An electron in a hexagonal nanocrystal with 13 facets

In nm, the crystal is cut out by z ≤ 2, 2x − z ≤ 9 and x + 2z ≤ 5, with their images under rotations by 60° about z. Bound the lowest eigenvalue λ of the continuum −∇² with hard walls, and the confinement energy 38.1λ/m meV for an effective mass of m = 0.2 electron masses.

Bounds are rounded outwards (lower ones down, upper ones up). Gaps, percentages and energies in meV come from the printed bounds.

facet | copies | corners | area | distance from (0, 0, −3/2) | copies×area/distance
z = 2 | 1 | (−1, −√3/3, 2), (0, −2√3/3, 2), (1, −√3/3, 2), (1, √3/3, 2), (0, 2√3/3, 2), (−1, √3/3, 2) | 2√3 | 7/2 | 4√3/7
2x − z = 9 | 6 | (0, 0, −9), (23/5, 23√3/15, 1/5), (23/5, −23√3/15, 1/5) | 529√15/75 | 3√5/2 | 2116√3/75
x + 2z = 5 | 6 | (1, −√3/3, 2), (23/5, −23√3/15, 1/5), (23/5, 23√3/15, 1/5), (1, √3/3, 2) | 84√15/25 | 8√5/5 | 63√3/5

The volume is 7√3/3 + 529√3/5 + 1344√3/25 = 12142√3/75, and a ball of that volume has a lower level (Faber–Krahn), so λ ≥ 0.5986. A trial state that is constant on scaled copies of the surface gives λ ≤ π²Σ(area/distance)/(3×volume) ≈ π²×71.681/(3×280.41), at most 0.8410.

The section at height z has the area S = 81√3/2 + 9√3 z + √3 z²/2 for −9 ≤ z ≤ 1/5 and 50√3 − 40√3 z + 8√3 z² for 1/5 ≤ z ≤ 2. By Faber–Krahn in the plane it costs at least V = (2.4048255…)²π/S, so the lowest level of −f″ + Vf is a lower bound. With each slab's least V, integrate −f″ + Vf = 0.565f downwards from f(2) = 0:

down to z | largest S | V ≥ | −f′/f
1.5 | 13.86 | 1.31 | 2.12
1 | 31.18 | 0.582 | 1.03
0.5 | 55.43 | 0.327 | 0.598
0 | 73.30 | 0.247 | 0.332
−0.5 | 70.148 | 0.259 | 0.150
−1 | 62.57 | 0.290 | 0.0084
−1.5 | 55.43 | 0.327 | −0.113
−2 | 48.71 | 0.372 | −0.223
−2.5 | 42.44 | 0.428 | −0.330
−3 | 36.59 | 0.496 | −0.437
−3.5 | 31.18 | 0.582 | −0.549
−4 | 26.20 | 0.693 | −0.666
−4.5 | 21.65 | 0.839 | −0.789
−5 | 17.54 | 1.03 | −0.911
−5.5 | 13.86 | 1.31 | −0.981
−6 | 10.61 | 1.71 | −0.829
−6.5 | 7.794 | 2.33 | −0.089
−7 | 5.413 | 3.35 | 1.09
−7.5 | 3.464 | 5.24 | 2.00
−8 | 1.949 | 9.32 | 2.90
−8.5 | 0.8660 | 20.9 | 4.49
−9 | 0.2165 | 83.9 | 9.13

With no node, λ ≥ 0.565. Among states even under x → −x and y → −y, Liu's Crouzeix–Raviart bound (9847 faces) puts the first two levels above 0.626 and 1.15. Given the second, Lehmann–Goerisch turns each Ritz upper bound into a lower one, here with polynomials on 79 tetrahedra:

degree | functions | lower | upper | gap/upper | time
2 | 102 | 0.663 | 0.686 | 3.4% | 20 ms
3 | 346 | 0.6757 | 0.6770 | 0.19% | 50 ms
4 | 824 | 0.67637 | 0.67656 | 0.028% | 0.1 s
6 | 2798 | 0.676478 | 0.676505 | 0.0040% | 0.5 s

With 0.676478 ≤ λ ≤ 0.676505, the energy is 128.869 to 128.875 meV, of which Faber–Krahn proves 88% and the slices 84%. The lowest level that is odd under x → −x lies in [1.34227, 1.34283], by the same method, so it is 126.82 to 126.95 meV higher.